The best order of 8 unequal ions in a linear harmonic trap

8 classical particles move on the x axis: 4 of kind A (charge q = 2, trap energy x² − 0.4x), 2 of kind B (charge q = 3, trap energy 1.5x² − 0.3x) and 2 of kind C (charge q = 4, trap energy 2x²). A pair at distance r adds qq′/r. Find the order in the ground state, and enclose its energy E₀.

Bounds, including the cost of other orders, are rounded outwards (lower ones down, upper ones up), and the closest rival's energy down and its slack up. Percentages come from the printed bounds.

In a fixed order each pair energy is convex in x′ − x, so it lies above its tangent at trial positions, a constant force qq′/r². The particles then decouple. With G the net force on one from the others and the linear term, minimizing kx²/2 − Gx, where k = q, gives E ≥ E_trial − Σ (kx − G)²/(2k) for that whole order. Take CCBBAAAA at −3.006, −1.596, −0.474, 0.495, 1.346, 2.107, 2.926, 3.895. For each later particle, a row gives the distance, the pair energy and the force on that particle.
C₁ | 1.41, 11.347518, 8.0479 | 2.532, 4.739336, 1.8718 | 3.501, 3.427592, 0.979 | 4.352, 1.838235, 0.4224 | 5.113, 1.564639, 0.306 | 5.932, 1.348618, 0.2273 | 6.901, 1.159252, 0.168
C₂ | 1.122, 10.695187, 9.5323 | 2.091, 5.738881, 2.7446 | 2.942, 2.719239, 0.9243 | 3.703, 2.16041, 0.5834 | 4.522, 1.769129, 0.3912 | 5.491, 1.45693, 0.2653
B₃ | 0.969, 9.287926, 9.5851 | 1.82, 3.296703, 1.8114 | 2.581, 2.32468, 0.9007 | 3.4, 1.764706, 0.519 | 4.369, 1.373312, 0.3143
B₄ | 0.851, 7.050529, 8.285 | 1.612, 3.722084, 2.309 | 2.431, 2.46812, 1.0153 | 3.4, 1.764706, 0.519
A₅ | 0.761, 5.256242, 6.907 | 1.58, 2.531646, 1.6023 | 2.549, 1.569243, 0.6156
A₆ | 0.819, 4.884005, 5.9634 | 1.788, 2.237136, 1.2512
A₇ | 0.969, 4.127967, 4.26
particle | G | kx | slack
C₁ | −12.0224 | −12.024 | 3.2×10⁻⁷
C₂ | −6.3932 | −6.384 | 1.1×10⁻⁵
B₃ | −1.4264 | −1.422 | 3.2×10⁻⁶
B₄ | 1.4804 | 1.485 | 3.5×10⁻⁶
A₅ | 2.7182 | 2.692 | 0.00017
A₆ | 4.1915 | 4.214 | 0.00013
A₇ | 5.8585 | 5.852 | 1.1×10⁻⁵
A₈ | 7.7934 | 7.79 | 2.9×10⁻⁶
The rows' pair energies sum to 25.42519 + 24.539776 + 18.047327 + 15.005439 + 9.357131 + 7.121141 + 4.127967, and the trap adds 49.738822. The minimum for CCBBAAAA is therefore in [153.36246, 153.36280].

trial for CCBBAAAA | lower | upper | gap/E₀
equal spacing 1 from −2.8, matched to the equilibrium | 124 | 158 | 22%
equilibrium rounded to 0.1 | 151.3 | 153.5 | 1.4%
equilibrium rounded to 0.01 | 153.307 | 153.366 | 0.038%
equilibrium rounded to 0.001 | 153.36246 | 153.36280 | 0.00022%

The closest rival, BCCBAAAA, taken at −3.213, −1.876, −0.62, 0.467, 1.326, 2.09, 2.912, 3.883, has the unbalanced forces −0.007, 0.01, 0.013, −0.022, 0.009, −0.002, −0.003, 0.002, so it can't go below its energy less its slack, 153.3811 − 0.0002 = 153.3809. Certifying all 420 orders at their equilibria, in interval arithmetic, took 0.8 s. The table has the lowest 14 and the highest two.
rank | order | spacings | E, at least
1 | CCBBAAAA | 1.41, 1.12, 0.97, 0.85, 0.76, 0.82, 0.97 | 153.36277
2 | BCCBAAAA | 1.34, 1.26, 1.09, 0.86, 0.76, 0.82, 0.97 | 153.3811
3 | ACCBBAAA | 1.26, 1.28, 1.10, 0.98, 0.89, 0.83, 0.98 | 153.471
4 | CBCBAAAA | 1.29, 1.13, 1.08, 0.86, 0.76, 0.82, 0.97 | 153.500
5 | BCCABAAA | 1.34, 1.25, 0.96, 0.85, 0.89, 0.83, 0.97 | 153.584
6 | CCBABAAA | 1.41, 1.12, 0.85, 0.84, 0.88, 0.83, 0.97 | 153.597
7 | BCBCAAAA | 1.33, 1.14, 1.08, 0.97, 0.77, 0.83, 0.97 | 153.652
8 | CBCABAAA | 1.29, 1.13, 0.95, 0.85, 0.89, 0.83, 0.97 | 153.707
9 | CCABBAAA | 1.40, 0.99, 0.85, 0.96, 0.89, 0.83, 0.97 | 153.722
10 | ACBCBAAA | 1.25, 1.17, 1.09, 1.09, 0.90, 0.84, 0.98 | 153.730
11 | BBCCAAAA | 1.21, 1.15, 1.20, 0.97, 0.77, 0.83, 0.97 | 153.793
12 | CBBCAAAA | 1.28, 1.02, 1.07, 0.96, 0.77, 0.82, 0.97 | 153.796
13 | ACCBABAA | 1.26, 1.28, 1.09, 0.86, 0.87, 0.96, 0.99 | 153.812
14 | CACBBAAA | 1.14, 1.01, 1.08, 0.98, 0.89, 0.83, 0.98 | 153.818
419 | AAAABBCC | 0.96, 0.81, 0.74, 0.83, 0.95, 1.09, 1.38 | 161.05
420 | BAAAABCC | 1.03, 0.78, 0.72, 0.70, 0.81, 1.07, 1.38 | 161.27
The first equilibrium's energy is at most 153.36278. So 153.36277 ≤ E₀ ≤ 153.36278, and the ground state is CCBBAAAA. Any other order costs at least 0.018 more, about 0.012% of E₀.